One- and two-photon Jaynes–Cummings model with a Stark term: third level of a sector

A doublet (σz = ±1, σ₊ = σ₋† = |↑⟩⟨↓|) couples to an untruncated oscillator a. In units of a's quantum,
H = a†a + σz + 0.25σz a†a + 0.3(a²σ₊ + a†²σ₋) + 0.4(aσ₊ + a†σ₋).
Enclose the third-lowest eigenvalue E among the states that H connects to |1,↓⟩ (one quantum).

Bounds are rounded outwards (lower ones down, upper ones up). Gaps come from the printed numbers.

a²σ₊ annihilates |1,↓⟩, and aσ₊ and a†²σ₋ alternately generate |1,↓⟩, |0,↑⟩, |2,↓⟩, |1,↑⟩, |3,↓⟩, …. In this chain d(n) = ⟨n|H|n⟩ and β(n) = ⟨n−1|H|n⟩², counting sites from 0.
|j+1,↓⟩: d(2j) = (j+1) − 1 − 0.25(j+1) = 0.75j − 0.25, β(2j) = 0.09j(j+1).
|j,↑⟩: d(2j+1) = j + 1 + 0.25j = 1.25j + 1, β(2j+1) = 0.16(j+1).
Thus d = −0.25, 1, 0.5, 2.25, 1.25, 3.5, 2, 4.75, … and β = 0, 0.16, 0.18, 0.32, 0.54, 0.48, 1.08, 0.64, ….

For any weight q > 0, a link can lower the energy by at most qψ(n)² + (β/q)ψ(n−1)², by a completed square. So H ≥ diag R, with R(n) = d(n) − q(n) − β(n+1)/q(n+1) and q(0) = 0. For the tail, q(2j) = 0.2(j+1) and q(2j+1) = 0.4(j+1) give, for n ≥ 1,
R(2j) = 0.75j − 0.25 − 0.2(j+1) − 0.4 = 0.55j − 0.85,
R(2j+1) = 1.25j + 1 − 0.4(j+1) − 0.45(j+1) = 0.4j + 0.15.
Beyond site 10, R(n) ≥ R(11) = 2.15 ≥ x = 0.716, so there the pivots of H − x, eliminated inwards by p(n) = d(n) − x − β(n+1)/p(n+1), are at least q(n). From q(11) = 2.4, rounding down:
p(10): 2.784 − 0.96/2.4 → 2.384
p(9): 5.284 − 2.7/2.384 → 4.151
p(8): 2.034 − 0.8/4.151 → 1.841
p(7): 4.034 − 1.8/1.841 → 3.056
p(6): 1.284 − 0.64/3.056 → 1.074
p(5): 2.784 − 1.08/1.074 → 1.778
p(4): 0.534 − 0.48/1.778 → 0.264
p(3): 1.534 − 0.54/0.264 → −0.512
p(2): −0.216 + 0.32/0.512 → 0.409
p(1): 0.284 − 0.18/0.409 → −0.157
p(0): −0.966 + 0.16/0.157 → 0.053
With two negative pivots, Sylvester's law of inertia allows at most two levels below x, so E ≥ 0.716.

Cutting the chain after site 10 can only raise each level (Ritz). At x = 0.718, rounding up:
p(10): 2.782 → 2.782
p(9): 5.282 − 2.7/2.782 → 4.312
p(8): 2.032 − 0.8/4.312 → 1.847
p(7): 4.032 − 1.8/1.847 → 3.058
p(6): 1.282 − 0.64/3.058 → 1.073
p(5): 2.782 − 1.08/1.073 → 1.776
p(4): 0.532 − 0.48/1.776 → 0.262
p(3): 1.532 − 0.54/0.262 → −0.529
p(2): −0.218 + 0.32/0.529 → 0.387
p(1): 0.282 − 0.18/0.387 → −0.183
p(0): −0.968 + 0.16/0.183 → −0.093
Three are negative, so E < 0.718.

Likewise, with more digits and enough sites to converge, for levels 1 to 4:
level | uncoupled | lower | upper
1 | −0.25 | −0.3893 | −0.3892
2 | 0.5 | 0.1464 | 0.1465
3 | 1 | 0.7167 | 0.7168
4 | 1.25 | 1.2560 | 1.2561
Levels 1 and 2 stay at least 0.535 apart.

Levels 2 to 4 have the mean spacing D ≈ 0.555. Each row is a separate certificate, whose pivots keep more digits than the worked ones.
last site kept | lower (pivots) | upper (chain cut there) | gap/D | time
2 | 0.25 (tail) | 1.33 | 1.9 | 3 ms
3 | 0.25 (tail) | 1.27 | 1.8 | 3 ms
5 | 0.67 | 0.79 | 0.22 | 4 ms
8 | 0.7159 | 0.7173 | 0.0025 | 3 ms
10 | 0.716711 | 0.716734 | 4.1e-5 | 3 ms
13 | 0.716724795 | 0.716724855 | 1.1e-7 | 4 ms
(tail): set by the least R further out.

The uncertified eigenvector's largest weights are 60.3% on |3,↓⟩, 9.2% on |2,↑⟩ and 8.6% on |4,↓⟩, with ⟨a†a⟩ ≈ 2.59 and ⟨σz⟩ ≈ −0.534.